Building Bazley's bound for ¹Σg⁺, ³Σu⁺ and ¹Σu⁺ in Be₂H⁷⁺ (line, R = 0.8 bohr)

Two electrons move in the continuum around fixed nuclei: Be(1), H and Be(2) lie on a line in that order, with spacing R, where R = 0.8. In atomic units Ĥ = h₁ + h₂ + 1/r₁₂, with h = −∇²/2 − 4/r_Be(1) − 1/r_H − 4/r_Be(2). Energies omit the nuclear repulsion, 2·4/0.8 + 16/1.6 = 20. The point group is D∞h, of whose rotations about the z axis only multiples of 45° are used to sort the states. In each of the sectors ¹Σg⁺ (totally symmetric), ³Σu⁺ (transforming like z) and ¹Σu⁺, the levels are E₀ ≤ E₁ ≤ …, with each multiplet counted once. Which configurations carry the lower bound on E₀?

Bounds are rounded outwards (lower ones down, upper ones up). Gaps and percentages come from the printed numbers.

The states of h below −2.95 are counted by the eigenvalues above 1 of its Birman–Schwinger kernel. Expanding that in 1518 Sturmians, with a bound on the rest, shows that eigenvalue number 16 is at most 0.972, so there are only 15: 4×σg + 3×σu + 2×πu + πg + δg. Gaussian orbitals |i⟩ approximate those, and πu + σg + πg + 2×σu more, marked °, allow for correlation. Bounds on their residuals prove h ≥ Σ eᵢ|i⟩⟨i| − 2.95(1 − P), where P projects on all 22. These are the main ones used below, with their radius about the centre of charge, their mean inverse distance from each kind of centre (which shows where they sit) and their e:

orbital | √⟨r²⟩ | ⟨1/r_Be(1)⟩ | ⟨1/r_H⟩ | e
1σg | 0.838 | 2.21 | 1.45 | −12.028
1σu | 0.884 | 2.38 | 1.26 | −11.647
2σg | 0.820 | 1.38 | 2.00 | −6.779
3σg | 1.6 | 0.81 | 0.84 | −4.663
2σu | 1.8 | 0.83 | 0.70 | −4.259
3σu | 1.5 | 0.90 | 0.85 | −3.171
5σg° | 1.5 | 1.70 | 0.95 | −2.053
4σu° | 1.6 | 1.35 | 1.00 | −1.698
5σu° | 1.3 | 2.09 | 1.24 | −0.922

Without repulsion a configuration has its bare energy, the sum of its e. A state with an electron outside P is only known to lie above −12.028 − 2.95 = −14.978, a ceiling on every bound from these orbitals. Bazley's projection restores part of the repulsion: by Cauchy–Schwarz, 1/r₁₂ is at least the operator that is (Q r₁₂ Q)⁻¹ on a set Q of configurations and 0 elsewhere, so that replacement lowers every level. A bound is set either by an eigenvalue of the matrix inside Q or by something left outside. Q starts from the lowest configuration. Each later step adds the lowest one outside if that holds the bound down, and otherwise the one that gains most at that step. The first few give a certificate: with their bare energies D on a diagonal and a rounded matrix M ≥ Q r₁₂ Q, completing squares in D + M⁻¹ − x leaves as many negative ones as there are eigenvalues below x. That is done with the exact M⁻¹ and shown rounded, without terms under 0.0005, and rounding M and x can leave it a little below the table's row for the same configurations. The conclusions use each table's last row, and not these short certificates.

¹Σg⁺ has 5·6/2 (σg⊗σg) + 5·6/2 (σu⊗σu) + 3·4/2 (πu⊗πu) + 2·3/2 (πg⊗πg) + 1·2/2 (δg⊗δg) = 40 configurations. From above, 256 correlated Gaussians give −23.0833, which leaves 0.9727 to recover from bare (1σg)².

added to Q | its bare energy | bound set by | E₀ ≥ | recovered
(1σg)² | −12.028 − 12.028 = −24.056 | (1σu)² | −23.294 | 78.3%
(1σu)² | −11.647 − 11.647 = −23.294 | Q's matrix | −23.137 | 94.5%
1σg 3σg | −12.028 − 4.663 = −16.691 | Q's matrix | −23.129 | 95.3%
1σg 5σg° | −12.028 − 2.053 = −14.081 | Q's matrix | −23.120 | 96.2%
1σg 2σg | −12.028 − 6.779 = −18.807 | Q's matrix | −23.112 | 97.0%
1σu 5σu° | −11.647 − 0.922 = −12.569 | Q's matrix | −23.110 | 97.3%
1σu 3σu | −11.647 − 3.171 = −14.818 | Q's matrix | −23.108 | 97.5%
all 40 |  | Q's matrix | −23.100 | 98.3%

For the first three, with x = −23.13:

rows of M | rows of M⁻¹, to four decimals | diagonal of D + M⁻¹ − x
1.041  −0.504  −0.150 | 1.2597  0.5859  0.1072 | 0.3337
−0.504  1.080  0.020 | 0.5859  1.1986  0.0387 | 1.0346
−0.150  0.020  1.653 | 0.1072  0.0387  0.6142 | 7.0532

The quadratic form is about 7.053(v₃ + 0.015v₁ + 0.005v₂)² + 1.034(v₂ + 0.566v₁)² + 0.0009v₁². Outside Q nothing is below 1σg 2σg at −18.807, so E₀ ≥ −23.13, against the table's −23.129.

³Σu⁺ has 5·5 (σg⊗σu) + 3·2 (πu⊗πg) = 31 configurations. From above, 128 correlated Gaussians give −22.9952, which leaves 0.6798 to recover from bare 1σg 1σu.

added to Q | its bare energy | bound set by | E₀ ≥ | recovered
1σg 1σu | −12.028 − 11.647 = −23.675 | Q's matrix | −23.036 | 94.0%
1σu 2σg | −11.647 − 6.779 = −18.426 | Q's matrix | −23.017 | 96.8%
1σu 3σg | −11.647 − 4.663 = −16.310 | Q's matrix | −23.014 | 97.2%
1σg 4σu° | −12.028 − 1.698 = −13.726 | Q's matrix | −23.011 | 97.7%
1σg 2σu | −12.028 − 4.259 = −16.287 | Q's matrix | −23.009 | 98.0%
1σu 5σg° | −11.647 − 2.053 = −13.700 | Q's matrix | −23.008 | 98.1%
1σg 3σu | −12.028 − 3.171 = −15.199 | Q's matrix | −23.007 | 98.3%
all 31 |  | Q's matrix | −23.003 | 98.9%

For the first three, with x = −23.015:

rows of M | rows of M⁻¹, to four decimals | diagonal of D + M⁻¹ − x
1.566  −0.251  −0.118 | 0.6649  0.1417  0.0476 | 0.0049
−0.251  1.182  −0.013 | 0.1417  0.8763  0.0167 | 5.4653
−0.118  −0.013  1.688 | 0.0476  0.0167  0.5959 | 7.3009

The quadratic form is about 7.301(v₃ + 0.007v₁ + 0.002v₂)² + 5.465(v₂ + 0.026v₁)² + 0.0009v₁². Outside Q nothing is below 1σg 2σu at −16.287, so E₀ ≥ −23.015, against the table's −23.014.

¹Σu⁺ has 5·5 (σg⊗σu) + 3·2 (πu⊗πg) = 31 configurations. From above, 256 correlated Gaussians give −21.3764, which leaves 2.2986 to recover from bare 1σg 1σu.

added to Q | its bare energy | bound set by | E₀ ≥ | recovered
1σg 1σu | −12.028 − 11.647 = −23.675 | Q's matrix | −21.881 | 78.0%
1σu 2σg | −11.647 − 6.779 = −18.426 | Q's matrix | −21.830 | 80.3%
1σg 2σu | −12.028 − 4.259 = −16.287 | Q's matrix | −21.815 | 80.9%
1σu 3σg | −11.647 − 4.663 = −16.310 | Q's matrix | −21.793 | 81.9%
1σu 5σg° | −11.647 − 2.053 = −13.700 | Q's matrix | −21.770 | 82.9%
1σg 4σu° | −12.028 − 1.698 = −13.726 | Q's matrix | −21.737 | 84.3%
1σg 5σu° | −12.028 − 0.922 = −12.950 | Q's matrix | −21.712 | 85.4%
all 31 |  | Q's matrix | −21.614 | 89.7%

For the first three, with x = −21.818:

rows of M | rows of M⁻¹, to four decimals | diagonal of D + M⁻¹ − x
0.558  −0.142  0.106 | 1.8734  0.2495  −0.0934 | 0.0164
−0.142  1.017  −0.131 | 0.2495  1.0260  0.0607 | 4.4180
0.106  −0.131  1.777 | −0.0934  0.0607  0.5728 | 6.1038

The quadratic form is about 6.104(v₃ − 0.015v₁ + 0.010v₂)² + 4.417(v₂ + 0.057v₁)² + 0.0007v₁². Outside Q nothing is below 1σu 3σg at −16.310, so E₀ ≥ −21.818, against the table's −21.815.

Taking out of the full Q every configuration with an orbital of one symmetry lowers the bounds by:

orbitals | ¹Σg⁺ | ³Σu⁺ | ¹Σu⁺
σg | 0.956 (to bare (1σg)²) | 0.672 (to bare 1σg 1σu) | 2.061 (to bare 1σg 1σu)
σu | 0.194 (to bare (1σu)²) | 0.672 (to bare 1σg 1σu) | 2.061 (to bare 1σg 1σu)
πu | 0.004 | 0.002 | 0.040
πg | 0.001 | 0.002 | 0.040
δg | under 0.001 | unused | unused

The full bounds took 6.3 s. In the vector that attains each (uncertified), the slack comes from the projected repulsion and from replacing h by e. Those two parts reach from the unrounded bound up to that vector's own true energy, and so need not add up to the gap to the Gaussians' upper bound. That gap is also given relative to the ionization energy (the ion's ground energy, from a separate trial function, less this level's upper bound: −12.026 + 23.083 = 11.057 for ¹Σg⁺, −12.026 + 22.995 = 10.969 for ³Σu⁺, −12.026 + 21.376 = 9.350 for ¹Σu⁺).

sector | leading weights | true − projected repulsion | ⟨h₁ + h₂⟩ − bare | gap
¹Σg⁺ | (1σg)² 0.741, (1σu)² 0.258, 1σg 2σg 0.00035 | 0.7685 − 0.7547 = 0.0138 | 0.0047 | 0.0167 (0.15%)
³Σu⁺ | 1σg 1σu 0.999, 1σu 2σg 0.00066 | 0.6711 − 0.6674 = 0.0037 | 0.0044 | 0.0078 (0.071%)
¹Σu⁺ | 1σg 1σu 0.990, 1σu 2σg 0.0052, 1σg 2σu 0.0012 | 2.2499 − 1.9913 = 0.2586 | 0.0103 | 0.2376 (2.5%)